Freezing one spin at a time: a lower bound for a C₁₃H₁₃ cation with one hexagon in the Hubbard model

The neutral parent is C₁₃H₁₃, with the SMILES [CH2]C1=CC=CC(=CC=CC=C)C1=C. Its 13 carbons, numbered in that order, have one π orbital each, and the 13 bonds are 1–2–…–11, 12–13, 2–12 and 6–12. The Hamiltonian is H = −t Σ hᵢⱼ + U Σ nᵢ↑nᵢ↓, where hᵢⱼ = Σσ (c†ᵢσ cⱼσ + h.c.) hops along a bond. Here t = 1 and U = 2, so energies are in units of t.

We bound E₀, the lowest energy of this finite lattice model with 12 π electrons, from below using only 13×13 matrices.

Bounds are rounded outwards (lower ones down, upper ones up), unless marked “about”. Gaps and percentages come from the printed numbers.

The Hückel levels are ±2.2937, ±1.7764, ±1.4142, ±1.2817, ±0.8965, ±0.3699 and 0, so 12 free electrons close a shell below a gap of 0.3699. Minimizing the one-body part and the interaction separately gives about −16.06. From above, the best determinant found, which breaks spin symmetry with |n↑ − n↓| up to 0.66, gives −10.598 and a matrix-product state of bond dimension 200 gives E₀ ≤ −11.480, a correlation energy of 0.882.

Every multiplet has a state with six electrons of each spin. Write H = H↑ + H↓, where H↑ has the up spins' one-body terms and half of the interaction. The down electrons don't move in H↑ (a Falicov–Kimball model), so its minimum is found by freezing them on six atoms, raising those by 1, and filling the lowest six levels. H↓ has the same minimum. There are 1,716 patterns, and all were bounded in interval arithmetic in 0.2 s. These are the lowest eight and the highest two. A bond is cut if just one of its ends holds a frozen electron.

frozen on | equivalent patterns | bonds cut | moving electrons there | energy ≥
{1, 3, 5, 7, 9, 11} | 1 | 10 | 1.44 | −6.1190
{1, 3, 7, 9, 11, 12} | 1 | 11 | 1.47 | −6.0719
{1, 5, 7, 9, 11, 12} | 1 | 11 | 1.48 | −6.0638
{1, 3, 5, 9, 11, 12} | 1 | 11 | 1.48 | −6.0620
{1, 3, 5, 7, 11, 12} | 1 | 11 | 1.48 | −6.0577
{1, 3, 5, 7, 9, 12} | 1 | 12 | 1.54 | −6.0293
{3, 5, 7, 9, 11, 13} | 1 | 10 | 1.54 | −6.0101
{1, 3, 5, 7, 9, 10} | 1 | 9 | 1.55 | −6.0046
{3, 4, 5, 6, 10, 11} | 1 | 4 | 2.27 | −5.5093
{2, 4, 6, 10, 12, 13} | 1 | 8 | not unique | −5.5067

With {1, 3, 5, 7, 9, 11} frozen, the filled levels are −2.083, −1.356, −1 (twice), −0.551 and −0.129, and the next is 1.000. Before rounding, the filled levels add up to the table's first energy, so E₀ ≥ 2×(−6.1190) = −12.2380. That closes 83% of the distance from −16.06 to the upper bound and leaves 86% of the correlation energy.

Nothing yet makes the frozen and the moving electrons share one density, as the two spins do at Sᶻ = 0 in any multiplet. Adding Σ wᵢ(nᵢ↑ − nᵢ↓) to H↑ and subtracting it from H↓ leaves H unchanged, and keeps the halves mirror images. A moving electron now pays wᵢ and a frozen one −wᵢ. The table gives densities per spin and atom for the pattern above, each rounded on its own, and tuned values of w, with w₁ = 0.

atom | frozen | moving | trial state | w
1 | 1 | 0.18 | 0.46 | 0
2 | 0 | 0.65 | 0.48 | 0.11
3 | 1 | 0.26 | 0.44 | 0.05
4 | 0 | 0.69 | 0.47 | 0.09
5 | 1 | 0.27 | 0.43 | 0.05
6 | 0 | 0.66 | 0.47 | 0.1
7 | 1 | 0.26 | 0.43 | 0.06
8 | 0 | 0.70 | 0.47 | 0.1
9 | 1 | 0.26 | 0.44 | 0.04
10 | 0 | 0.68 | 0.48 | 0.09
11 | 1 | 0.21 | 0.46 | 0.02
12 | 0 | 0.48 | 0.49 | 0.1
13 | 0 | 0.70 | 0.48 | 0.01

lowest patterns now | bonds cut | filled levels' sum ≥ | Σw over the pattern | energy ≥
{2, 4, 6, 8, 9, 11} | 11 | −5.4713 | 0.46 | −5.9313
{2, 4, 7, 9, 11, 13} | 11 | −5.5963 | 0.33 | −5.9263
{1, 3, 5, 8, 10, 12} | 12 | −5.5349 | 0.39 | −5.9249
{2, 4, 6, 7, 9, 11} | 11 | −5.5049 | 0.42 | −5.9249
{1, 3, 7, 8, 10, 12} | 10 | −5.5237 | 0.4 | −5.9237
{2, 4, 6, 9, 11, 13} | 12 | −5.5534 | 0.37 | −5.9234

So E₀ ≥ 2×(−5.9313) = −11.8626, and the gap shrinks by 50%, to 43% of the correlation energy. For other U and electron numbers N the same steps give:

U | N | a lowest pattern at w = 0 | bonds cut | E₀ ≥ | with tuned w | E₀ ≤ (determinant)
−4 | 12 | {2, 4, 6, 8, 10, 13} | 13 | −32.616 | −32.325 | −30.033
0.5 | 12 | {1, 3, 5, 7, 9, 11} | 10 | −14.898 | −14.776 | −14.670
4 | 12 | {1, 3, 5, 7, 9, 11} | 10 | −9.960 | −9.414 | −6.894
8 | 12 | {1, 3, 5, 7, 9, 11} | 10 | −7.544 | −6.999 | −4.244
16 | 12 | {1, 3, 5, 7, 9, 11} | 10 | −5.704 | −5.267 | −2.899
2 | 10 | {1, 7, 9, 11, 13} | 7 | −13.061 | −12.341 | −11.372
2 | 14 | {2, 4, 6, 8, 10, 12, 13} | 10 | −10.238 | −9.863 | −8.598